The transverse-field Ising model on a triangular orthobicupola, at Γ = 4

With Pauli matrices on 12 sites, H = C − Γ Σ Xᵢ and C = Σ J ZᵢZⱼ over 24 bonds:
J = −1 on the path 1–2–…–6, 1–6, 1–7, 1–10, 2–7, 2–10, 3–8, 3–11, 4–8, 4–11, 5–9, 5–12, 6–9, 6–12, 7–8, 7–9, 8–9, 10–11, 10–12, 11–12
Bound the lowest energy E₀.

Bounds are rounded outwards (lower ones down, upper ones up), and the values g(b) are rounded down before they are summed. Errors come from the printed bounds.

C is least, −24, in 2 configurations, such as all up. So −24 − 12×4 = −72 ≤ E₀ ≤ −48, the energy with every X = 1. Give each site half of its bonds' energy, of size at most ½Σ|J|. Xᵢ anticommutes with that, so E₀ ≥ −12×√(4² + 2²) ≥ −53.666.

No off-diagonal element is positive, so E₀ ≥ min Hψ/ψ over configurations, for any ψ > 0 (Barta). Take ψ = r^(C/2) with r = 0.874. If flipping site i raises C by 2bᵢ, then Hψ/ψ = Σ g(bᵢ) with g(b) = −b/2 − 4×0.874ᵇ, which is at least −4.335 at b = 4, −4.056 at 2, −4 at 0, −4.237 at −2, −4.856 at −4. The worst configuration at each value of C:
C | configurations | down spins of the worst | Hψ/ψ
−24 | 2 | {} | 12g(4) ≥ −52.02
−16 | 24 | {1} | 7g(4) + 4g(2) + g(−4) ≥ −51.425
−12 | 70 | {1,2} | 6g(4) + 2g(2) + 2g(0) + 2g(−2) ≥ −50.596
−8 | 384 | {3,7} | 4g(4) + 4g(2) + 2g(0) + 2g(−4) ≥ −51.276
−4 | 786 | {3,4,7} | 3g(4) + 3g(2) + 2g(0) + 3g(−2) + g(−4) ≥ −50.74
0 | 1360 | {3,7,10} | 2g(4) + 3g(2) + 3g(0) + g(−2) + 3g(−4) ≥ −51.643
4 | 1098 | {3,4,7,10} | g(4) + 3g(2) + g(0) + 5g(−2) + 2g(−4) ≥ −51.4
8 | 342 | {3,6,7,10} | 2g(2) + 4g(0) + 2g(−2) + 4g(−4) ≥ −52.01
12 | 30 | {3,4,6,7,10} | 3g(0) + 6g(−2) + 3g(−4) ≥ −51.99
So Barta's bound is E₀ ≥ −52.02.

The eigenvector certifies −49.82744 ≤ E₀ ≤ −49.82743. It has mean X ≈ 0.95, and weight ≈ 0.017 on the 2 minima of C. Optimized Barta and Rayleigh bounds, with sizes counted after symmetry, and errors from that upper end relative to the 1.82743 that it gains below −48:
  log ψ ∝ C (1 parameter): −52.007 (119%) and −49.772 (3.0%)
  a weight per bond (4 parameters): −51.861 (111%) and −49.773 (3.0%)
  + ZᵢZⱼ at distance 2 (8 parameters, 0.1 s): −50.493 (36%) and −49.8245 (0.16%)
  + all ZᵢZⱼ (10 parameters): −50.091 (14%) and −49.82670 (0.040%)
  + any function of each bᵢ (14 parameters, 0.1 s): −49.915 (4.8%) and −49.82726 (<0.01%)
Minimizing ⟨H⟩ subject only to ⟨O†O⟩ ≥ 0 needs no enumeration. It gives −49.915 (4.8%; 32 moments) with O spanned by 1 and single Paulis, −49.915 (4.8%; 79 moments) with bond ZZ too and −49.8320 (0.25%; 564 moments, 1 s) with all bond strings.

The two simple lower bounds at other fields, each retuned:
Γ | anticommutation ≥ | r | Barta ≥ | E₀ ≤
0.25 | −24.19 | 0.44 | −24.12 | −24.09
1 | −26.84 | 0.638 | −25.99 | −25.50
3 | −43.27 | 0.835 | −41.51 | −38.81
10 | −122.38 | 0.9494 | −121.50 | −120.63